5 fermions (4 up, 1 down) with Coulomb, linear and harmonic forces in 2D

In the 2D continuum (ħ = 1), 5 fermions (4 up, 1 down) have H = Σ pᵢ²/2 + Σ (−1/rᵢⱼ + rᵢⱼ + rᵢⱼ²), with 10 pairs. Bound the lowest energy E at zero total momentum.

Final and intermediate bounds are rounded outwards (lower ones down, upper ones up), with their coefficients rounded in the safe direction. Gaps come from the printed numbers.

1. Hall and Post's identity. At zero total momentum Σ pᵢ² = Σ (pᵢ − pⱼ)²/5, so H is 2/5 of a sum over pairs of h = −∇² − 5/(2r) + 5r/2 + 5r²/2. Total spin at least 3/2 makes at least 3·5·3/8 + 15/8 = 15/2 of the 10 pairs triplets on average, and those are odd in r. Odd levels lie higher, so that least number is the worst case.

2. A Coulomb envelope. Positive powers of r are convex in 1/r, so they lie above their tangents, and −∇² − g/r ≥ −g²/(2ℓ + 1)² at angular momentum ℓ.
Touching at r = 0.2, h ≥ −∇² + 1.3 − 2.64/r ≥ 1.3 − 2.64²/1 ≥ −5.670 for even pairs.
Touching at r = 0.75, h ≥ −∇² + 7.96875 − 6.015625/r ≥ 7.96875 − 6.015625²/9 ≥ 3.947 for odd pairs.
So E ≥ (−5.670) + 3·3.947 ≥ 6.17.

3. Local energies. If φu > 0 and Q = r(h − ε)(φu)/φ ≥ 0, then h ≥ ε at that angular momentum, by Barta's inequality. The polynomial u is the series solution of Q = 0, cut off and rounded down.
Even pairs are lowest at ℓ = 0.
ε = −4.97, φ = exp(−2.7r − 0.39r²): Q = −ru″ − (1 − 5.4r − 1.56r²)u′ + (0.2 − 0.76r − 1.712r² + 1.8916r³)u.
Then u = 1 + 0.2r gives Q ≥ 0.36r − 1.56r² + 1.54r³ + 0.378r⁴ ≥ r(r − 0.437)²(1.870 + 0.378r), term by term.
ε = −4.89, φ = exp(−3.4r − 0.39r²): Q = −ru″ − (1 − 6.8r − 1.56r²)u′ + (0.9 − 5.11r − 2.804r² + 1.8916r³)u.
Then u = 1 + 0.9r + 0.455r² gives Q ≥ 0.5985r² − 1.538r³ + 0.4266r⁴ + 0.8606r⁵ ≥ r²(r − 0.625)²(1.502 + 0.8606r), term by term.
Odd pairs are lowest at ℓ = 1.
ε = 5.39, φ = r·exp(−1.5r − 0.63r²): Q = −ru″ − (3 − 3r − 2.52r²)u′ + (2 − 2.6r − 1.28r² + 0.9124r³)u.
Then u = 1 + 0.666r gives Q ≥ 0.002 + 0.73r − 1.334r² + 0.05992r³ + 0.6076r⁴ ≥ r(r − 0.824)²(1.061 + 0.6076r), term by term.
ε = 5.46, φ = r·exp(−1.9r − 0.63r²): Q = −ru″ − (3 − 3.8r − 2.52r²)u′ + (3.2 − 4.03r − 2.288r² + 0.9124r³)u.
Then u = 1 + 1.066r + 0.429r² gives Q ≥ 0.002 + 0.73554r² − 1.0934r³ − 0.0089336r⁴ + 0.39141r⁵ ≥ r²(r − 0.98)²(0.758 + 0.39141r), term by term.
The first polynomials give E ≥ (−4.97) + 3·5.39 = 11.2, and the last E ≥ (−4.89) + 3·5.46 = 11.49.

4. A trial state. Fill the unit oscillator's orbitals, labelled by right and left circular quanta: (0,0) (1,0) (0,1) (1,1) for spin up; (0,0) for spin down. The pair distribution follows from the form factors ⟨a|e^(ik·r)|b⟩, quoted without e^(−x/2), where x = k²/2. Each mode contributes the Laguerre polynomial Lₙ(y) on the diagonal, and the squared modulus (m!/n!)y^(n−m)[Lₘ^(n−m)(y)]² between m < n quanta, with y = x/2. The squared form factors between different orbitals are x/2 for (0,0)(1,0), (0,0)(0,1); x²/4 for (0,0)(1,1), (1,0)(0,1); x/2 − x²/2 + x³/8 for (1,0)(1,1), (0,1)(1,1).
The diagonal form factors sum to 5 − 2x + x²/4, whose square is 25 − 20x + 13x²/2 − x³ + x⁴/16.
Exchange removes the sum of all squared moduli, 4 + x² + x⁴/16 (spin up) and 1 (spin down).
Halving the rest, Σ⟨e^(ik·rᵢⱼ)⟩ = (10 − 10x + 11x²/4 − x³/2)e^(−x). By Fourier transformation, xʲe^(−x) adds to ⟨rˢ⟩ the Gaussian's value times (−s/2)(1 − s/2)…(j − 1 − s/2).
In Σ⟨1/rᵢⱼ⟩ the powers of x count as 1, 1/2, 3/4, 15/8 times √(π/2), which gives (10 − 5 + 33/16 − 15/16)·√(π/2) ≥ 7.6765.
In Σ⟨rᵢⱼ⟩ the powers of x count as 1, −1/2, −1/4, −3/8 times √(π/2), which gives (10 + 5 − 11/16 + 3/16)·√(π/2) ≤ 18.174.
In Σ⟨rᵢⱼ²⟩ the powers of x count as 1, −1, 0, 0 times 2, which gives (10 + 10)·2 = 40.
No particle can lose a quantum, so the centre of mass is in its ground state, and the relative motion has the oscillator energy 4 + 4 = 8, half of it kinetic.

5. The upper bound. Stretching that state by t gives ⟨H⟩ ≤ 4/t² − 7.6765/t + 18.174t + 40t². At t = 0.44, E ≤ 18.96.

Result: 11.49 ≤ E ≤ 18.96. Relative to the trial state's kinetic energy, 4/0.44² ≈ 20.7, the gaps are 61.8% (Coulomb envelope), 37.5% (first polynomial) and 36.1% (last polynomial). The pair's numerical solution, which guided each ε, would give 11.70 (uncertified).